Lowest energy at 4 flux quanta per cell in a square lattice with plane group p4gm

A spinless charge in the infinite plane has H = (−i∇ − A)² + V, with

V = 0.4 C₁ − 0.2 C₂
C₁ = cos x cos y
C₂ = sin 2x sin y − sin x sin 2y

Lengths are in units of a/2π and energies of (2πħ/a)²/2m, for a square of side a. Reciprocal vectors G = (h, j) have integer entries, and |G|² = h² + j². The field B = curl A is uniform, and B times the cell's area is 2π × 4. Bound the bottom E₀ of the spectrum.

Bounds are rounded outwards (lower ones down, upper ones up) unless marked ≈, and the factors exp(−X/2) and √(1 − exp(−X)) below are rounded up. Percentages come from the printed numbers.

The cell's area is 4π², so B ≈ 0.63661977, and without V the Landau levels are (2n + 1)B. Term by term V ≥ −(0.4×1 + 0.2×2) = −0.8, and subdividing the cell proves V ≥ v = −0.488. Hence E₀ ≥ B + v ≥ 0.148. By the diamagnetic inequality, E₀ is also at least its value with no field, which plane waves put above −0.025. To mix the two, let K = (−i∇ − A)² ≥ B and write H = 0.8K + (0.2K + V). The bracket is at least the bottom of −0.2∇² + V, which plane waves put above −0.115. So E₀ ≥ 0.8B − 0.115 ≥ 0.394, better than either.

Let P project on the lowest Landau level. It turns a wave exp(iG·r) into exp(−X/2) times a unitary, with X = |G|²/2B. These are the waves of V and V²:

wave | G² | sum of coefficients' sizes ≤ | X | exp(−X/2) ≤
C₁ | 2 | 1 | 1.571 | 0.456
C₂ | 5 | 2 | 3.93 | 0.141
C₃ = cos 2x + cos 2y | 4 | 2 | 3.142 | 0.208
C₄ = cos 2x cos 2y | 8 | 1 | 6.28 | 0.044
C₅ = cos 3x cos y + cos x cos 3y | 10 | 2 | 7.85 | 0.020
C₆ = sin 3x sin 2y − sin 2x sin 3y | 13 | 2 | 10.2 | 0.007
C₇ = cos 4x + cos 4y | 16 | 2 | 12.6 | 0.002
C₈ = cos 3x cos 3y | 18 | 1 | 14.1 | 0.001
C₉ = cos 4x cos 2y + cos 2x cos 4y | 20 | 2 | 15.7 | 0.001

So ‖PVP‖ ≤ 0.4×0.456 + 0.4×0.141 = 0.2388. Each wave leaks out of the level with amplitude √(1 − exp(−X)), so the squared coupling to higher levels is at most (0.4×0.891 + 0.4×0.991)² ≤ 0.5668. It's also at most ‖PV²P‖, and
V² = 0.06 − 0.02 C₁ + 0.04 C₂ + 0.03 C₃ + 0.04 C₄ + 0.02 C₅ − 0.04 C₆ − 0.01 C₇ − 0.02 C₈ + 0.01 C₉
makes that at most 0.06 + 0.02×0.456 + 0.08×0.141 + 0.06×0.208 + 0.04×0.044 + 0.04×0.02 + 0.08×0.007 + 0.02×0.002 + 0.02×0.001 + 0.02×0.001 ≤ 0.0961. The two blocks of H are at least B − 0.2388 ≥ 0.3978 and 3B + v ≥ 1.4218. The 2×2 matrix with that diagonal and squared coupling 0.0961 gives E₀ ≥ 0.311, which is no improvement. From above, the level's Gaussian state damps each wave by exp(−X). Centred at (0, 1)π, where C₁ ≈ −1.00 and C₂ ≈ 0, it gives E₀ ≤ 0.554.

The unitaries for (1, 0) and (0, 1) commute up to exp(±2πi × 1/4), so they reduce to 4×4 clock and shift matrices, times phases exp(iθ₁) and exp(iθ₂). Now let P keep N levels. At each θ, Ritz's method gives an upper bound. Any E < (2N + 1)B + v is a lower one if no eigenvalue falls below it on subtracting [PV²P − (PVP)²]/[(2N + 1)B + v − E] (Schur). The best state's energy is stationary in θ, so a grid of half-spacing δ misses it by at most ½Σ|V(G)|(|h| + |j|)²δ² ≈ 2.60δ², an allowance that the lower bounds include.

N | (2N + 1)B + v | E₀ ≥ | E₀ ≤ | width/(B − E₀) | allowance for θ | time
1 | 1.42 | 0.453 | 0.508 | 38% | 0.00055 | 0.4 s
2 | 2.70 | 0.483 | 0.508 | 17% | 0.00055 | 0.7 s
4 | 5.24 | 0.4914 | 0.4943 | 2.0% | 6.1×10⁻⁵ | 1.2 s
8 | 10.33 | 0.492287 | 0.492330 | 0.030% | 6.8×10⁻⁶ | 2.5 s
20 | 25.61 | 0.4922979 | 0.4923049 | 0.0049% | 6.8×10⁻⁶ | 6.8 s

So 0.4922979 ≤ E₀ ≤ 0.4923049, and the lattice lowers the energy by between 0.1443148 and 0.1443219. The lowest level's upper bound alone finds 89% of the proved 0.1443148. At other fields:

flux quanta | B | E₀ | B − E₀
0 | 0 | [−0.025, −0.024] | [0.024, 0.025]
2 | 0.3183 | [0.218, 0.219] | [0.099, 0.101]
4 | 0.63661977 | [0.4922979, 0.4923049] | [0.1443148, 0.1443219]
8 | 1.2732 | [1.060, 1.061] | [0.212, 0.214]